Borromean windows of AAAAB and its parts, in soft-core wells

Particles move in the three-dimensional continuum at zero total momentum, with H = Σkᵢpᵢ² + gΣxᵢⱼ v(rᵢⱼ), p = −i∇ and v(r) = 4 exp(−(r/0.3)²) − exp(−r²). Here k = ħ²/2m is 1 for A and 1 for B, and x is 0.8 for AA and 1 for AB. Like particles are bosons. For AAA, AAB, AAAA, AAAB and AAAAB, numbered as written, bound the critical g above which H has negative spectrum. Which can be bound while none of their parts is?

Bounds are rounded outwards (lower ones down, upper ones up), which can only narrow a proved window. The table's ratios come from the printed bounds, and are also rounded outwards.

Counting nodes at zero energy shows that p² + gv first binds at g₀ ∈ [3.2572, 3.2573]. So a pair binds at g₀(kᵢ + kⱼ)/x, which is in [8.143, 8.144] for AA and [6.514, 6.515] for AB.
If the kinetic energy T is at least Σaᵢⱼpᵢⱼ², with each pᵢⱼ conjugate to rᵢⱼ, then H ≥ 0 for g ≤ g₀ min(a/x). The naive shares (kᵢ + kⱼ)/(number of bodies − 1) drop each pair's overall motion, and Hall and Post's (kᵢ + kⱼ)(mᵢ + mⱼ)/Σm do not. Better still, take a simplex with squared edges Dᵢⱼ, put (Dⱼₗ − Dᵢₗ)/2Dᵢⱼ of each spectator's pₗ into pᵢⱼ, match T whenever pᵢ = −pⱼ and the rest vanish, and tune D until a is nearly proportional to x. Shares and their equations are exact rationals, used unrounded, and decimals of a/x are rounded down. In the other direction, a trial state has negative energy above g = ⟨T⟩/⟨−Σxv⟩.

AAA. For AA, the naive a/x = 5/4 gives 4.071, and Hall and Post's 5/3 gives 5.428.

AAB. For AA and AB, the naive a/x = (5/4, 1) gives 3.257, and Hall and Post's (5/3, 4/3) gives 4.342. Edges D₁₂ = 23 and D₁₃ = 21 give p₁₂ = (p₁ − p₂)/2 and p₁₃ = (p₁ − p₃)/2 − (1/21)p₂. Matching needs
a₁₂ + 0.5998 a₁₃ ≈ 2
(1/4) a₁₂ + 1.2046 a₁₃ ≈ 2
so T ≈ 1.147 p₁₂² + 1.422 (p₁₃² + p₂₃²). Now a/x ≥ (1.433, 1.422), and nothing binds up to 4.631.

AAAA. For AA, the naive a/x = 5/6 gives 2.714, and Hall and Post's 5/4 gives 4.071.

AAAB. For AA and AB, the naive a/x = (5/6, 2/3) gives 2.171, and Hall and Post's (5/4, 1) gives 3.257. Edges D₁₂ = 11 and D₁₄ = 10 give p₁₂ = (p₁ − p₂)/2 and p₁₄ = (p₁ − p₄)/2 − (1/20)(p₂ + p₃). Matching needs
(3/2) a₁₂ + (121/200) a₁₄ = 2
(1/2) a₁₂ + (281/200) a₁₄ = 2
so T = (320/361) (p₁₂² + p₁₃² + p₂₃²) + (400/361) (p₁₄² + p₂₄² + p₃₄²). Now a/x ≥ (1.108, 1.108), and nothing binds up to 3.608.

AAAAB. For AA and AB, the naive a/x = (5/8, 1/2) gives 1.628, and Hall and Post's (1, 4/5) gives 2.605. Edges D₁₂ = 11 and D₁₅ = 10 give p₁₂ = (p₁ − p₂)/2 and p₁₅ = (p₁ − p₅)/2 − (1/20)(p₂ + p₃ + p₄). Matching needs
2 a₁₂ + 0.605 a₁₅ = 2
(3/4) a₁₂ + 1.6075 a₁₅ = 2
so T ≈ 0.7261 (p₁₂² + p₁₃² + p₁₄² + p₂₃² + p₂₄² + p₃₄²) + 0.9054 (p₁₅² + p₂₅² + p₃₅² + p₄₅²). Now a/x ≥ (0.9076, 0.9053), and nothing binds up to 2.948.

Sums of correlated Gaussians (their number and time in brackets) give upper bounds. The last column is the critical g relative to the g at which one of the cluster's pairs first binds, so it is at most 1.
cluster | critical g ≥ | ≤, small basis | ≤, large basis | ratio
AAA | 5.428 | 6.493 (8, 0.2 s) | 6.470 (32, 2.7 s) | [0.666, 0.795]
AAB | 4.631 | 5.573 (8, 0.1 s) | 5.519 (32, 1 s) | [0.710, 0.848]
AAAA | 4.071 | 5.163 (6, 0.7 s) | 5.146 (28, 16 s) | [0.499, 0.632]
AAAB | 3.608 | 4.606 (6, 0.2 s) | 4.555 (28, 4.0 s) | [0.553, 0.700]
AAAAB | 2.948 | 3.869 (6, 1.1 s) | 3.838 (28, 34 s) | [0.452, 0.590]
AAA is bound with no bound part for 6.470 < g ≤ 8.143. AAB is bound with no bound part for 5.519 < g ≤ 6.514. AAAA is bound with no bound part for 5.146 < g ≤ 5.428. AAAB is bound with no bound part for 4.555 < g ≤ 4.631. AAAAB has negative spectrum before any pair does, but AAAB is only excluded up to 3.608, so which of them binds first is undecided.